Proving the ground-state spin of a seven-site cluster with 13 bonds as a hopping varies

The seven sites have one orbital each, and the 13 bonds are 1–2–3–4–5, 6–7, 1–3, 1–4, 1–5, 2–4, 2–5, 2–6, 2–7 and 3–5. The Hamiltonian is H = −Σ tᵢⱼhᵢⱼ + U Σ nᵢ↑nᵢ↓, where hᵢⱼ = Σσ (c†ᵢσ cⱼσ + h.c.) hops along a bond. The hopping tᵢⱼ is 0.5 on 6–7, and 1 on the other bonds, with U = 6.

Let H(λ) be this Hamiltonian with the hopping on 1–3, 1–4, 1–5, 3–4, 3–5 and 4–5 multiplied by λ. E(S) is the finite model's lowest energy with seven electrons and total spin S. Which spin is lowest at each point of 0.2 ≤ λ ≤ 1?

Lower bounds are rounded down (after a tiny safety margin that can shift even round values), intervals where the spin is proved are rounded inwards, and those that contain a crossing outwards. Percentages come from the printed intervals.

Values on a grid prove nothing in between, but each E is a minimum of functions linear in λ, and so is concave. It therefore lies above the chord through any two lower bounds, between their points, and below the straight line ⟨H(λ)⟩ of any one trial state, whose slope is that state's hopping energy on the scaled bonds per unit λ. The lower bounds below come from verified Cholesky factorizations (the numbers of multiplets are 784 for S = 1/2, 392 for S = 3/2 and 48 for S = 5/2; 2.2 s in all), and the lines from the lowest state at each point, rounded upwards.

λ | E(1/2) ≥ | line above E(1/2) | E(3/2) ≥ | line above E(3/2) | E(5/2) ≥ | line above E(5/2) | other spins ≥
0.2 | −1.7669 | −1.6901 − 0.3831λ | −2.0005 | −1.9698 − 0.153λ | −2.0639 | −2.0497 − 0.0704λ | −0.0001
0.5 | −2.0108 | −1.1861 − 1.6493λ | −2.0825 | −1.5538 − 1.0571λ | −2.1057 | −2.0002 − 0.2106λ | −0.0001
0.526 | −2.0546 | −1.1519 − 1.7158λ | −2.1107 | −1.5244 − 1.1143λ | −2.1113 | −1.9935 − 0.2237λ | −0.0001
0.6 | −2.1883 | −1.0515 − 1.8943λ | −2.1992 | −1.4323 − 1.2779λ | −2.1293 | −1.9718 − 0.2622λ | −0.0001
0.62 | −2.2266 | −1.0238 − 1.9398λ | −2.2252 | −1.4053 − 1.3223λ | −2.1346 | −1.9653 − 0.2729λ | −0.0001
0.7 | −2.3887 | −0.9111 − 2.1107λ | −2.3381 | −1.2883 − 1.4996λ | −2.1582 | −1.9359 − 0.3174λ | −0.0001
1 | −3.1022 | −0.4897 − 2.6123λ | −2.8852 | −0.7493 − 2.1358λ | −2.2813 | −1.77 − 0.5112λ | −0.0001

The lines above E(1/2) from λ = 0.7 and 1 meet at λ ≈ 0.8401, at a height of −2.6843. The nearest rival chord, under E(3/2), is at −2.5936 there and clears both ends too, so S = 1/2 on that whole interval. Between λ = 0.6 and 0.526, the chord under E(5/2) minus the line −1.4323 − 1.2779λ above E(3/2) goes from 0.06974 to −0.0068246, which gives S = 3/2 from 0.6 down to 0.533. Between λ = 0.7 and 0.62, the chord under E(3/2) minus the line −0.9111 − 2.1107λ above E(1/2) goes from 0.05049 to −0.005466, which gives S = 1/2 from 0.7 down to 0.628. The points were chosen one at a time, each near the middle of a long stretch that was still open. Using every interval's chords and the lines from its two ends, they decide this much:

point added | proved | share of the range left open
0.2 and 1 | S = 5/2 on (0.2, 0.261); S = 1/2 on (0.857, 1) | 75%
0.5 | S = 5/2 on (0.2, 0.516); S = 3/2 on (0.534, 0.563); S = 1/2 on (0.785, 1) | 30%
0.7 | S = 5/2 on (0.2, 0.521); S = 3/2 on (0.53, 0.585); S = 1/2 on (0.64, 1) | 8.0%
0.6 | S = 5/2 on (0.2, 0.524); S = 3/2 on (0.5285, 0.6147); S = 1/2 on (0.6221, 1) | 1.5%
0.62 | S = 5/2 on (0.2, 0.524); S = 3/2 on (0.5285, 0.6175); S = 1/2 on (0.6181, 1) | 0.64%
0.526 | S = 5/2 on (0.2, 0.52647); S = 3/2 on (0.5269, 0.61751); S = 1/2 on (0.61801, 1) | 0.12%

The sextet and the quartet cross somewhere in 0.52647 ≤ λ ≤ 0.52690. At λ = 0.526 their lines' slopes are −0.2237 and −1.1143, so raising λ favours the quartet. The quartet and the doublet cross somewhere in 0.61751 ≤ λ ≤ 0.61801. At λ = 0.62 their lines' slopes are −1.3223 and −1.9398, so raising λ favours the doublet.